Stretching zero-point energy of fluoromethyl thiocyanate

Consider the 6 bonds of fluoromethyl thiocyanate (SMILES N#CSCF), with the dihedral F–C–S–C near 180°, leaving out all other motion: 1 is C–F (1.355 Å, a = 2.03 Å⁻¹); 2 is C–S (1.870 Å, a = 1.64 Å⁻¹); 3 is C–S (1.696 Å, a = 1.79 Å⁻¹); 4 is C–N (1.165 Å, a = 2.18 Å⁻¹); 5 is C–H (1.101 Å, a = 1.96 Å⁻¹); 6 is C–H (1.101 Å, a = 1.96 Å⁻¹). With Δrᵢ a bond's extension and aᵢ its Morse parameter, let xᵢ = aᵢΔrᵢ ∈ ℝ, pᵢ = −i∂/∂xᵢ and yᵢ = 1 − exp(−xᵢ). Wilson's kinetic matrix and B3LYP/def2-SVP force constants, rounded and without couplings under 0.4%, give symmetric matrices g and f. In cm⁻¹, H = p·gp + y·fy, with

p·gp = 9.45p₁² + 5.2p₂² + 6.19p₃² + 12.4p₄² + 69.7(p₅² + p₆²) − 2.6p₁p₂ − 4p₁p₅ − 3.9(p₁p₆ + p₅p₆) − 0.42p₂p₃ − 2.9(p₂p₅ + p₂p₆) − 11p₃p₄,
y·fy = 39300y₁² + 23700y₂² + 34800(y₃² + y₅² + y₆²) + 101000y₄² + 7800y₁y₂ + 2500(y₁y₅ + y₁y₆) + 1400y₂y₃ − 990y₂y₄ + 810y₂y₅ + 840y₂y₆ + 5200y₃y₄ + 340y₅y₆.

Bound its lowest eigenvalue E. All claims are about this model, not about experiment.

Bounds, including any figure marked "at least", are rounded outwards (lower ones down, upper ones up); within lower bounds, ε and d·η/2 are rounded up, and the bonds' energies down. The percentages below come from the printed numbers.

Uncoupled, each bond would be a Morse oscillator with energy √(gᵢᵢfᵢᵢ) − gᵢᵢ/4, in all 607.051 + 349.756 + 462.577 + 1116.007 + 1539.996 + 1539.996 = 5615.383. Since |2gᵢⱼpᵢpⱼ| ≤ ε(gᵢᵢpᵢ² + gⱼⱼpⱼ²) for ε = |gᵢⱼ|/√(gᵢᵢgⱼⱼ), and likewise for f, paying for the cross terms leaves the shares (0.66, 0.622, 0.334, 0.372, 0.817, 0.819) of the gᵢᵢ and (0.804, 0.806, 0.931, 0.945, 0.946, 0.946) of the fᵢᵢ. So E ≥ 442.36 + 247.75 + 258.29 + 662.37 + 1354.95 + 1356.59 = 4322.31, and with one quantum in bond 2 the next level is at least 4812.97.

Completing a square with any vector field F(x) gives p·gp ≥ div F − F·g⁻¹F. Take F = N(y − η) for a matrix N with diagonal d, so that div F = Σdᵢ(1 − yᵢ), and put η = f⁻¹d/2. What remains is a quadratic form, and

E ≥ tr N − d·η/2 whenever f − Nᵀg⁻¹N ⪰ 0.

For N = diag(531.9, 268.9, 221.5, 787.4, 1475.6, 1476.9) that matrix has the pivots 7730, 8980, 21700, 3030, 2110, 2.11, and E ≥ 4762.2 − 34.54. The choice N = √(gf) makes the matrix vanish. Its trace is half the sum of the harmonic frequencies 679.4, 707.7, 1201.6, 2293.6, 3074.8, 3150.4, which before their rounding is at least 5553.77. It has d = (601.30, 341.39, 403.41, 1095.38, 1556.14, 1556.17) and η = (0.00571, 0.00545, 0.00529, 0.00531, 0.0220, 0.0220), whose unrounded values give d·η/2 ≤ 40.84.

From above, take the product of exp(−bᵢ(1 − mᵢ)xᵢ + bᵢyᵢ), with b = (64.49, 67.51, 74.98, 90.25, 22.34, 22.34) and means ⟨y⟩ = m = (0.0058, 0.00562, 0.00615, 0.00541, 0.022, 0.022). Its energy is 2787.49 (kinetic) + 2788.11 (variances) + 41.48 (m·fm). Ritz's method multiplies it by polynomials in y. Each distance below is to the best opposite bound, 5512.93 or 5513.19, relative to the anharmonic correction 40.84.

method | bound | distance | time
N diagonal | ≥ 4727.66 | 1920% | 40 ms
N on bonds that meet (22 entries) | ≥ 5504.8 | 21% | 40 ms
N full (36 entries) | ≥ 5512.93 | 0.64% | 10 ms
degree 0 (1 function) | ≤ 5617.1 | 255% | 40 ms
degree 2 (28 functions) | ≤ 5521.0 | 20% | 40 ms
degree 4 (210 functions) | ≤ 5513.84 | 2.2% | 60 ms
degree 6 (924 functions) | ≤ 5513.25 | 0.78% | 70 ms
degree 8 (3003 functions) | ≤ 5513.19 | 0.64% | 200 ms

Temple's inequality cannot start, since 4812.97 is 700 below the trial energy. So 5512.93 ≤ E ≤ 5513.19 for fluoromethyl thiocyanate, and the uncoupled value is too high by at least 100.

Forcing some entries of N to zero, and maximizing its trace again, shows what the 5 kinds of pair with the largest |NᵢⱼNⱼᵢ| are worth; the loss is the fall in the lower bound. Couplings are relative to the geometric mean of the diagonal, and the correlation of the y's is the Ritz state's.

pairs | bonds | in g | in f | correlation | loss
(3,4) | C–S, C–N | −0.628 | 0.044 | −0.338 | 470
(5,6) | C–H, C–H | −0.028 | 0.005 | −0.016 | 36
(2,5) | C–S, C–H | −0.076 | 0.014 | −0.034 | 45
(2,6) | C–S, C–H | −0.076 | 0.015 | −0.034 | 45
(1,2) | C–F, C–S | −0.185 | 0.128 | −0.154 | 33

For other masses, recalculate the full N, and the Ritz value at degree 8 with b and m adapted to the new g. A deuteron on bond 5 makes g₅₅ = 37.6 and 5104.80 ≤ E ≤ 5105.06. A deuteron on bond 6 makes g₆₆ = 37.6 and 5104.86 ≤ E ≤ 5105.12. These brackets do not decide which site is lowest.

Gaps and ratios use the printed bounds unless stated. Intermediate decimals and uncertified values are each rounded from full precision. The final lower bound is that of the full N, kept to eight decimals.